A two-electron Si quantum dot in a magnetic field

Two electrons move in a continuous plane with ħω₀ = 1 meV of parabolic confinement and a perpendicular field of 1 T. Si is modelled by one band with m* = 0.19, dielectric constant 11.7 and |g*| = 2, taking 1 hartree = 27211.4 meV and μ_B = 0.057884 meV/T as exact. Is the ground state a singlet or a triplet?

Bounds on ε, on energies and on the fields at which levels change order are rounded outwards (lower ones down, upper ones up). Percentages come from the printed bounds.

In meV, ½ħω_c = 0.057884 × 1/0.19 = 0.3046526, ħω = √(1² + 0.3046526²) = 1.045377, and the effective hartree is 27211.4 × 0.19/11.7² = 37.76876. So the relative motion is p² + r²/4 + λ/r with λ = √(37.76876/1.045377) = 6.010767. If λ/r raises its lowest level of angular momentum m by ε, the energy is 1.045377(2 + m + ε) − 0.3046526m, less 2 × 0.057884 × 1 = 0.115768 for the triplets of odd m. Only m ≥ 0 can win.

In the free state, Bazley gives ε ≥ min(λ/⟨r⟩, 2), and first order ε ≤ λ⟨r⟩/(2m + 1). The tangent 1/r ≥ 3/2a − r²/2a³ leaves an oscillator.
m | ⟨r⟩ | Bazley | a | tangent | first order
0 | √(π/2) | 2.000 | 2.4 | 3.7567 + 1(√0.1304 − 1), so 3.117 | 7.534
1 | (3/2)√(π/2) | 2.000 | 2.6 | 3.4678 + 2(√0.3160 − 1), so 2.592 | 3.767
2 | (15/8)√(π/2) | 2.000 | 2.9 | 3.1090 + 3(√0.5071 − 1), so 2.245 | 2.826

Now let f be that state times n powers of r. Rayleigh–Ritz gives upper bounds, and the inner projection λ/r ≥ λ|g⟩⟨g|r|g⟩⁻¹⟨g|, on the functions g = (free Hamiltonian − energy)f, gives lower ones.
m | at λ = 0 | simple bounds | n = 8
0 | 2.091 | [5.349, 9.967] | [6.05163, 6.05164]
1 | 2.716 | [5.425, 6.654] | [5.84645, 5.84646]
2 | 3.572 | [5.919, 6.527] | [6.19023, 6.19024]
The tangent at a = 3.2 puts m = 3 above 6.288 even with the Zeeman term, and rises by about 0.53 for each further m. So the ground state is the m = 1 triplet, with the m = 0 singlet 0.20517 to 0.20519 meV higher. Of the listed m, the simple bounds would leave m = 0, 1 and 2 open.

The first five m have these energies at other fields, where a higher m may lie lower.
B (T) | ħω | λ | m = 0 | m = 1 | m = 2 | m = 3 | m = 4
0 | √(1 + 0²) = 1.000 | 6.146 | [5.847, 5.848] | [6.050, 6.051] | [6.554, 6.555] | [7.226, 7.227] | [7.994, 7.995]
0.25 | √(1 + 0.076163²) = 1.0029 | 6.137 | [5.860, 5.861] | [5.959, 5.960] | [6.418, 6.419] | [6.987, 6.988] | [7.709, 7.710]
0.5 | √(1 + 0.152326²) = 1.01154 | 6.110 | [5.899, 5.900] | [5.895, 5.896] | [6.312, 6.313] | [6.783, 6.784] | [7.466, 7.467]
1.5 | √(1 + 0.45698²) = 1.0995 | 5.861 | [6.292, 6.293] | [5.892, 5.893] | [6.175, 6.176] | [6.295, 6.296] | [6.864, 6.865]
2 | √(1 + 0.6093²) = 1.171 | 5.679 | [6.607, 6.608] | [6.016, 6.017] | [6.252, 6.253] | [6.218, 6.219] | [6.755, 6.756]
3 | √(1 + 0.9140²) = 1.355 | 5.280 | [7.399, 7.400] | [6.442, 6.443] | [6.609, 6.610] | [6.302, 6.303] | [6.810, 6.811]

These selected pairs of levels provably change order:
m | n | between (T) | width/upper end | time
0 and 1 | 2 | not resolved | – | –
0 and 1 | 3 | 0.425 and 0.500 | 15% | 0.36 s
0 and 1 | 4 | 0.4889 and 0.4900 | 0.22% | 0.22 s
0 and 1 | 6 | 0.48948 and 0.48949 | 0.0020% | 0.17 s
1 and 3 | 8 | 2.56288 and 2.56289 | 0.00039% | 0.26 s